Spectral gap of a quantum graph with twelve vertices and 13 wires

The wires are AB, AD, CG, DE of length 1; AC, BF, DG, EF, EJ of length 2; BH, CI, FK, GL of length 4. The Hamiltonian is −d²/dx², with ψ continuous and outgoing slopes that add up to zero at each vertex, so λ₁ = 0. Bound the gap λ₂. How far does it rise when two vertices are merged?

Bounds are rounded outwards (lower ones down, upper ones up). Percentages and ratios come from the printed bounds.

Cutting BH, CI, EJ, FK or GL disconnects the graph, so rearrangement compares it only with an interval of the same length 30 (Nicaise): λ₂ ≥ π²/900 ≥ 0.0109.

From above, take ψ linear on each wire, with A = 0, B = 3, C = −5, D = 0, E = 2, F = 5, G = −5, H = 5, I = −9, J = 2, K = 10, L = −9.

wire | ℓ | ∫ψ′² | ∫ψ | ∫ψ²
AB | 1 | 9 | 3/2 | 3
AC | 2 | 25/2 | −5 | 50/3
AD | 1 | 0 | 0 | 0
BF | 2 | 2 | 8 | 98/3
BH | 4 | 1 | 16 | 196/3
CG | 1 | 0 | −5 | 25
CI | 4 | 4 | −28 | 604/3
DE | 1 | 4 | 1 | 4/3
DG | 2 | 25/2 | −5 | 50/3
EF | 2 | 9/2 | 7 | 26
EJ | 2 | 0 | 4 | 8
FK | 4 | 25/4 | 30 | 700/3
GL | 4 | 4 | −28 | 604/3
all | 30 | 239/4 | −7/2 | 2492/3

With its mean removed, λ₂ ≤ (239/4)/(2492/3 − (−7/2)²/30) = 7170/99631 ≤ 0.07197.

On all such functions, ∫ψ′² − 0.069∫ψ² has the diagonal (2.408, 1.589, 1.589, 2.408, 1.885, 1.066, 1.589, 0.158, 0.158, 0.454, 0.158, 0.158) and the off-diagonals −1.0115 for ℓ = 1, −0.523 for ℓ = 2 and −0.296 for ℓ = 4. Of its pivots 2.41, 1.16, 1.43, 1.77, 1.31, 0.481, 0.157, −0.407, 0.167, 0.354, 0.095, 0.021, one is negative, so these functions' gap exceeds 0.069. The rest of a general ψ vanishes at the vertices, adds its energy without a cross term, and costs at least π²/16. By Cauchy–Schwarz, 1/λ₂ ≤ 1/0.069 + 16/π², so λ₂ ≥ 0.06205. Dividing the wires into equal elements, the same two arguments give:

length | nodes | lower | upper | width/upper | time
1 | 29 | 0.06573 | 0.06618 | 0.68% | 4 ms
1/2 | 59 | 0.06579 | 0.06591 | 0.18% | 5 ms
1/4 | 119 | 0.065808 | 0.065836 | 0.043% | 10 ms
1/8 | 239 | 0.0658117 | 0.0658186 | 0.010% | 50 ms

On a wire of length ℓ, a solution of energy k² is fixed by its end values, which allows an exact count. The number of levels below k² is Σ⌊kℓ/π⌋ plus the number of negative Gaussian pivots of the vertex matrix with diagonal Σ cot kℓ and off-diagonals −1/sin kℓ.

Here every kℓ is below π, so only the pivots count.

k | pivots, A to L | count
0.25654 | 9.40, 4.54, 5.59, 6.90, 5.11, 1.89, 0.656, −1.49, 0.612, 1.35, 0.338, 7.7×10⁻⁶ | 1
0.25655 | 9.40, 4.54, 5.59, 6.90, 5.11, 1.89, 0.655, −1.50, 0.611, 1.35, 0.338, −0.00023 | 2

The count alone gives 0.0658127 ≤ λ₂ ≤ 0.0658180, and its lower bound is 6.0 times the first one.

Merging is one constraint, so the new gap lies between λ₂ and λ₃. The same count gives λ₃ ≤ 0.1102, and is repeated for eight of the 66 pairs, starting where the trial ψ differs most.

merged | trial ψ at its vertices | new λ₂ ≥ | new λ₂ ≤ | change of midpoint
I with K | −9, 10 | 0.090847 | 0.090849 | +38%
B with L | 3, −9 | 0.082266 | 0.082267 | +25%
F with G | 5, −5 | 0.10614 | 0.10615 | +61%
J with K | 2, 10 | 0.071707 | 0.071708 | +9.0%
A with H | 0, 5 | 0.069341 | 0.069342 | +5.4%
G with I | −5, −9 | 0.068201 | 0.068202 | +3.6%
A with J | 0, 2 | 0.067009 | 0.067010 | +1.8%
E with J | 2, 2 | 0.065854 | 0.065855 | +0.06%

Among these, the largest rise is 61%, for F with G.